Glauber dynamics of a lattice gas on the breathing kagome lattice

Every site of the breathing kagome lattice (each site has 2 up-triangle bonds and 2 down-triangle bonds) has a particle (●) or none (○). A configuration's weight has a factor 1/2 per up-triangle bond with both ends occupied, 0 per down-triangle bond with both ends occupied and 1/3 per particle. At rate 1 each site is redrawn given the rest. Bound the generator's least nonzero decay rate Δ, for all large periodic systems whose sides are multiples of 6 cells.

All bounds and ranges are rounded outwards (lower limits down, upper ones up). The percentage width comes from the printed bounds.

Dobrushin's bound. A one-site difference between two coupled copies heals at rate 1. It spreads to a neighbour no faster than its influence, the total variation by which it changes that neighbour's law. So Δ ≥ 1 − Σ influence. Throughout, outside neighbours are treated as independent, even if shared or adjacent, which only adds cases. A site's law, as one neighbour (the partner) changes, with one row for each value of its odds:
other neighbours | odds ●:○ without the partner | P(●) if the partner is ●, ○ | influence
up-triangle bond:
up-triangle ●, down-triangle ●● | 0:1 | 0, 0 | 0
up-triangle ●, down-triangle ○○ | 1:6 | 1/13, 1/7 | 6/91
up-triangle ○, down-triangle ○○ | 1:3 | 1/7, 1/4 | 3/28
down-triangle bond:
up-triangle ●●, down-triangle ● | 0:1 | 0, 0 | 0
up-triangle ●●, down-triangle ○ | 1:12 | 0, 1/13 | 1/13
up-triangle ●○, down-triangle ○ | 1:6 | 0, 1/7 | 1/7
up-triangle ○○, down-triangle ○ | 1:3 | 0, 1/4 | 1/4
Here 1 − (2·3/28 + 2·1/4) gives Δ ≥ 2/7.

Pairs. Minus the generator is a sum H of projectors hₓ = 1 − (conditional average over site x), which commute unless adjacent, so H² ≥ H + Σ{h,h′} over bonds. Also {h,h′} ≥ −c(h + h′), with c the two sites' maximal correlation given the rest. The largest distinct values:
bond | their odds without each other | joint weights | c²
up-triangle | 1:3, 1:3 | [[1,6], [6,18]] | 18²/(7·24·7·24) = 9/784
down-triangle | 1:3, 1:3 | [[0,1], [1,3]] | 1²/(1·4·1·4) = 1/16
So the largest c on each bond equals the largest influence, and this gains nothing on Dobrushin.

The coefficient of h may depend on the other sites, which h leaves alone. An exact check shows {h,h′} + ah + a′h′ ≥ 0 with these a, listed by the site's odds without its partner, for partner ●, ○ (a dash where h vanishes):
down-triangle bond: 1:12 → –, 0.08; 1:6 → –, 0.15; 1:3 → –, 0.26
up-triangle bond: 1:6 → 0.25, 0.06; 1:3 → 0.31, 0.07
Over its bonds, a site's a add up to 2·0.08 + 2·0.25 = 0.66 amid up-triangle ●●, down-triangle ○○; 2·0.15 + 0.06 + 0.31 = 0.67 amid up-triangle ●○, down-triangle ○○; 2·0.26 + 2·0.07 = 0.66 amid up-triangle ○○, down-triangle ○○. The largest possible sum is 0.67, so Δ ≥ 0.33.

Clusters. A semidefinite program shares the products in H² among the bonds and the connected sets of k sites, so that each set's Σb{h,h′} + Σah is ≥ 0 for every boundary. Then Δ ≥ 1 − Σa, summed over the sets that contain a site.
k | shapes | boundary cases | Δ ≥ (each a constant) | Δ ≥ (each a depends on the neighbours) | unknowns in the latter | seconds
2 | 2 | 14 | 0.285 | 0.360 | 7 | 0.02
3 | 3 | 62 | 0.642 | 0.659 | 29 | 0.05
4 | 4 | 194 | 0.647 | 0.663 | 59 | 0.3
5 | 6 | 686 | 0.662 | 0.678 | 127 | 3
Without the positive products of non-neighbours, k = 5 gives 0.662.

Upper bound. Δ ≤ ⟨H²⟩/⟨H⟩ for any test function. Take Σεₓuₓ, with u = 1, 0 on ●, ○ and ε having phases in multiples of π/3 whose differences have mean cosine −1/2 on up-triangle bonds and −1/2 on down-triangle bonds (averaging over the pattern's symmetric images gives every such bond that mean). With dₓ = hₓuₓ, the ratio is 1 + 2Σ_bonds Re(ε*ε′)⟨dd′⟩/Σ_sites |ε|²⟨d²⟩. Each average lies between its extremes over all boundary conditions of a surrounding patch:
patch | ⟨d²⟩ | ⟨dd′⟩ up-triangle | ⟨dd′⟩ down-triangle | Δ ≤
7 sites (0.01 s) | 0.106 to 0.158 | 0.0069 to 0.0146 | 0.0222 to 0.0358 | 0.816
10 sites (0.02 s) | 0.107 to 0.144 | 0.0071 to 0.0128 | 0.0224 to 0.0337 | 0.796
14 sites (0.03 s) | 0.107 to 0.121 | 0.0071 to 0.0102 | 0.023 to 0.0291 | 0.752
20 sites (0.4 s) | 0.112 to 0.12 | 0.00739 to 0.00853 | 0.0235 to 0.0259 | 0.743
Per cell, the last is 1 + (−3·0.00739 − 3·0.0235)/(3·0.12). So 0.678 ≤ Δ ≤ 0.743, a width of 8.7% of the upper bound.